Proving Temple's hypothesis for ¹A₁, ³B₁ and ¹B₁ in He₂H₃⁵⁺ (centred tetrahedron, R = 1.5 bohr)

Two electrons move in the continuum around fixed nuclei: He(1), He(2), H(2) and H(3) form a regular tetrahedron, at a distance R from H(1) at its centre, where R = 1.5. In atomic units Ĥ = h₁ + h₂ + 1/r₁₂, with h = −∇²/2 − 1/r_H(1) − 2/r_He(1) − 2/r_He(2) − 1/r_H(2) − 1/r_H(3). Energies omit the nuclear repulsion, 2·1/1.5 + 2·2/1.5 + 1/2.4495 + 4·2/2.4495 + 4/2.4495 ≈ 9.307. The point group is C2v, with H(1) at (0, 0, −0.25), He(1) at (1.22, 0, 0.62) and H(2) at (0, −1.22, −1.11) and the others placed by symmetry. In each of the sectors ¹A₁ (totally symmetric), ³B₁ (transforming like x) and ¹B₁, the levels are E₀ ≤ E₁ ≤ …, with each multiplet counted once. How much repulsion must a bound on E₁ keep for Temple's inequality to bound E₀?

Bounds are rounded outwards (lower ones and ρ down, upper ones up). Gaps and widths come from the printed numbers, and the gaps are rounded up.

For a normalized ψ of K symmetrized correlated Gaussians, λ = ⟨Ĥ⟩ is an upper bound and r = (Ĥ − λ)ψ is the residual. If λ < ρ ≤ E₁, then (Ĥ − E₀)(Ĥ − ρ) ≥ 0, which gives Temple's E₀ ≥ λ − ‖r‖²/(ρ − λ). Even with half its kinetic energy, h is certified to stay above −7.6. So with T the electrons' kinetic energy and any s > 0, Ĥ + c ≥ (T + s)/2 for c = 15.2 + s/2. Dividing the product by Ĥ + c discounts the residual's short wavelengths, and gives the weighted bound E₀ ≥ λ − μ(ρ + c)/(ρ − λ) for a certified μ ≥ 2⟨r|(T + s)⁻¹|r⟩. Both norms are rounded up far enough to cover the rounding of λ.

The states of h below −1.21 are counted by the eigenvalues above 1 of its Birman–Schwinger kernel. Expanding that in 1925 Sturmians, with a bound on the rest, shows that eigenvalue number 27 is at most 0.979, so there are only 26: 11×a₁ + 6×b₁ + 6×b₂ + 3×a₂. Gaussian orbitals |i⟩ approximate those, and 3×b₁ + 4×a₁ + b₂ + a₂ more, marked °, allow for correlation. Bounds on their residuals prove h ≥ Σ eᵢ|i⟩⟨i| − 1.21(1 − P), where P projects on all 35. These are the main ones used below, with their radius about the centre of charge, their mean inverse distance from each kind of centre (which shows where they sit) and their e:

orbital | √⟨r²⟩ | ⟨1/r_H(1)⟩ | ⟨1/r_He(1)⟩ | ⟨1/r_H(2)⟩ | e
1a₁ | 1.26 | 1.04 | 1.01 | 0.51 | −4.668
1b₁ | 1.51 | 0.69 | 1.27 | 0.42 | −4.218
2a₁ | 1.48 | 1.06 | 0.79 | 0.68 | −3.558
3a₁ | 1.8 | 0.83 | 0.65 | 0.55 | −2.694
4a₁ | 2.1 | 0.64 | 0.55 | 0.50 | −2.406
2b₁ | 2.0 | 0.64 | 0.57 | 0.52 | −2.378
3b₁ | 2.8 | 0.45 | 0.51 | 0.33 | −1.918
6a₁ | 2.8 | 0.49 | 0.49 | 0.42 | −1.859
7b₁° | 2.6 | 0.63 | 0.67 | 0.39 | −1.114
12a₁° | 2.6 | 0.78 | 0.65 | 0.58 | −1.043

Without repulsion a configuration has its bare energy, the sum of its e. A state with an electron outside P is only known to lie above −4.668 − 1.21 = −5.878, a ceiling on every bound from these orbitals. Bazley's projection restores part of the repulsion: by Cauchy–Schwarz, 1/r₁₂ is at least the operator that is (Q r₁₂ Q)⁻¹ on a set Q of configurations and 0 elsewhere, so that replacement lowers every level. A bound is set either by an eigenvalue of the matrix inside Q or by something left outside. Q starts from the lowest two configurations. Each later step adds the lowest one outside if that holds the bound down, and otherwise the one that gains most at that step. The first few give a certificate: with their bare energies D on a diagonal and a rounded matrix M ≥ Q r₁₂ Q, completing squares in D + M⁻¹ − x leaves as many negative ones as there are eigenvalues below x. That is done with the exact M⁻¹ and shown rounded, without terms under 0.0005, and rounding M and x can leave it a little below the table's row for the same configurations. The conclusions use each table's last row, and not these short certificates. Each table also shows how far below λ the two bounds on E₀ fall with that ρ, rounded up.

¹A₁ has 15·16/2 (a₁⊗a₁) + 9·10/2 (b₁⊗b₁) + 7·8/2 (b₂⊗b₂) + 4·5/2 (a₂⊗a₂) = 203 configurations. With K = 128 (53 s), λ = −8.614623, ‖r‖² = 0.167, s = 2, c = 16.2 and μ = 4.65×10⁻⁵.

added to Q | its bare energy | ρ set by | ρ | ρ − λ | Temple gap | weighted gap
nothing |  | (1b₁)² | −8.436 | 0.178623 | 0.935 | 0.002022
(1a₁)² | −4.668 − 4.668 = −9.336 | (1b₁)² | −8.436 | 0.178623 | 0.935 | 0.002022
(1b₁)² | −4.218 − 4.218 = −8.436 | 1a₁ 2a₁ | −8.226 | 0.388623 | 0.430 | 0.000955
1a₁ 2a₁ | −4.668 − 3.558 = −8.226 | Q's matrix | −7.837 | 0.777623 | 0.215 | 0.000501
(2a₁)² | −3.558 − 3.558 = −7.116 | Q's matrix | −7.824 | 0.790623 | 0.212 | 0.000493
1b₁ 3b₁ | −4.218 − 1.918 = −6.136 | Q's matrix | −7.816 | 0.798623 | 0.210 | 0.000489
1b₁ 7b₁° | −4.218 − 1.114 = −5.332 | Q's matrix | −7.809 | 0.805623 | 0.208 | 0.000485
all 203 |  | Q's matrix | −7.769 | 0.845623 | 0.198 | 0.000464

Dropping the repulsion already gives ρ > λ. For the first three, with x = −7.838:

rows of M | rows of M⁻¹, to four decimals | diagonal of D + M⁻¹ − x
1.584  −0.499  0.061 | 0.6939  0.2020  0.0269 | −0.8041
−0.499  1.771  −0.429 | 0.2020  0.6615  0.1646 | 0.0635
0.061  −0.429  1.649 | 0.0269  0.1646  0.6483 | 0.2603

The quadratic form is about −0.804(v₁ − 0.251v₂ − 0.033v₃)² + 0.261(v₃ + 0.656v₂)² + 0.0018v₂². Outside Q nothing is below 1a₁ 3a₁ at −7.362, so E₁ ≥ −7.838, against the table's −7.837.

³B₁ has 15·9 (a₁⊗b₁) + 7·4 (b₂⊗a₂) = 163 configurations. With K = 128 (58 s), λ = −8.392113, ‖r‖² = 0.185, s = 5, c = 17.7 and μ = 1.72×10⁻⁵.

added to Q | its bare energy | ρ set by | ρ | ρ − λ | Temple gap | weighted gap
nothing |  | 1b₁ 2a₁ | −7.776 | 0.616113 | 0.301 | 0.000278
1a₁ 1b₁ | −4.668 − 4.218 = −8.886 | 1b₁ 2a₁ | −7.776 | 0.616113 | 0.301 | 0.000278
1b₁ 2a₁ | −4.218 − 3.558 = −7.776 | Q's matrix | −7.315 | 1.077113 | 0.172 | 0.000166
2a₁ 3b₁ | −3.558 − 1.918 = −5.476 | Q's matrix | −7.309 | 1.083113 | 0.171 | 0.000166
2a₁ 7b₁° | −3.558 − 1.114 = −4.672 | Q's matrix | −7.304 | 1.088113 | 0.171 | 0.000165
2a₁ 2b₁ | −3.558 − 2.378 = −5.936 | Q's matrix | −7.300 | 1.092113 | 0.170 | 0.000164
1b₁ 4a₁ | −4.218 − 2.406 = −6.624 | Q's matrix | −7.298 | 1.094113 | 0.170 | 0.000164
all 163 |  | Q's matrix | −7.280 | 1.112113 | 0.167 | 0.000162

Dropping the repulsion already gives ρ > λ. For the first three, with x = −7.313:

rows of M | rows of M⁻¹, to four decimals | diagonal of D + M⁻¹ − x
2.22  −0.25  −0.04 | 0.4566  0.0530  0.0113 | −1.1164
−0.25  2.22  −0.31 | 0.0530  0.4630  0.0474 | 0.0000
−0.04  −0.31  3.07 | 0.0113  0.0474  0.3307 | 2.1677

The quadratic form is about 2.168(v₃ + 0.005v₁ + 0.022v₂)² − 1.116(v₁ − 0.047v₂)² + 0.0015v₂². Outside Q nothing is below 1a₁ 2b₁ at −7.046, so E₁ ≥ −7.313, against the table's −7.309.

¹B₁ has 15·9 (a₁⊗b₁) + 7·4 (b₂⊗a₂) = 163 configurations. With K = 128 (52 s), λ = −7.920769, ‖r‖² = 0.219, s = 5, c = 17.7 and μ = 4.11×10⁻⁵.

added to Q | its bare energy | ρ set by | ρ | ρ − λ | Temple gap | weighted gap
nothing |  | 1b₁ 2a₁ | −7.776 | 0.144769 | 1.52 | 0.002818
1a₁ 1b₁ | −4.668 − 4.218 = −8.886 | 1b₁ 2a₁ | −7.776 | 0.144769 | 1.52 | 0.002818
1b₁ 2a₁ | −4.218 − 3.558 = −7.776 | Q's matrix | −7.156 | 0.764769 | 0.287 | 0.000567
1b₁ 3a₁ | −4.218 − 2.694 = −6.912 | Q's matrix | −7.147 | 0.773769 | 0.284 | 0.000561
1b₁ 6a₁ | −4.218 − 1.859 = −6.077 | Q's matrix | −7.139 | 0.781769 | 0.281 | 0.000556
3a₁ 2b₁ | −2.694 − 2.378 = −5.072 | Q's matrix | −7.135 | 0.785769 | 0.279 | 0.000553
1b₁ 12a₁° | −4.218 − 1.043 = −5.261 | Q's matrix | −7.132 | 0.788769 | 0.278 | 0.000551
all 163 |  | Q's matrix | −7.088 | 0.832769 | 0.263 | 0.000524

Dropping the repulsion already gives ρ > λ. For the first three, with x = −7.148:

rows of M | rows of M⁻¹, to four decimals | diagonal of D + M⁻¹ − x
1.217  −0.361  −0.046 | 0.8786  0.1852  0.0525 | −0.8594
−0.361  1.816  −0.366 | 0.1852  0.6102  0.1125 | −0.0178
−0.046  −0.366  2.061 | 0.0525  0.1125  0.5063 | 0.7423

The quadratic form is about −0.859(v₁ − 0.216v₂ − 0.061v₃)² + 0.746(v₃ + 0.166v₂)² + 0.0015v₂². Outside Q nothing is below 1a₁ 2b₁ at −7.046, so E₁ ≥ −7.148, against the table's −7.147.

Below, E₀ is enclosed by λ and the smallest gap. Separate Ritz calculations bound E₁ from above. The width of E₀'s enclosure is given relative to the ionization energy (the ion's ground energy, from a separate trial function, less this level's upper bound: −4.665 + 8.614 = 3.949 for ¹A₁, −4.665 + 8.392 = 3.727 for ³B₁, −4.665 + 7.920 = 3.255 for ¹B₁).

sector | leading configurations of E₀ → E₁ (uncertified) | E₀ | width | E₁ | E₁ − E₀
¹A₁ | (1a₁)² (91%) → (1b₁)² (54%) | [−8.615087, −8.614623] | 0.012% | [−7.769, −7.738] | [0.845, 0.878]
³B₁ | 1a₁ 1b₁ (99%) → 1b₁ 2a₁ (98%) | [−8.392275, −8.392113] | 0.0043% | [−7.28, −7.266] | [1.112, 1.127]
¹B₁ | 1a₁ 1b₁ (89%) → 1b₁ 2a₁ (79%) | [−7.921293, −7.920769] | 0.016% | [−7.088, −7.031] | [0.832, 0.891]

The second Ritz value of ψ's Gaussians, −7.734 in ¹A₁, −7.258 in ³B₁ and −6.997 in ¹B₁, is above E₁ and would be a false ρ. The lowest triplet is ³B₁, as the same methods give ³A₁ ≥ −7.687, ³B₂ ≥ −7.230 and ³A₂ ≥ −6.807.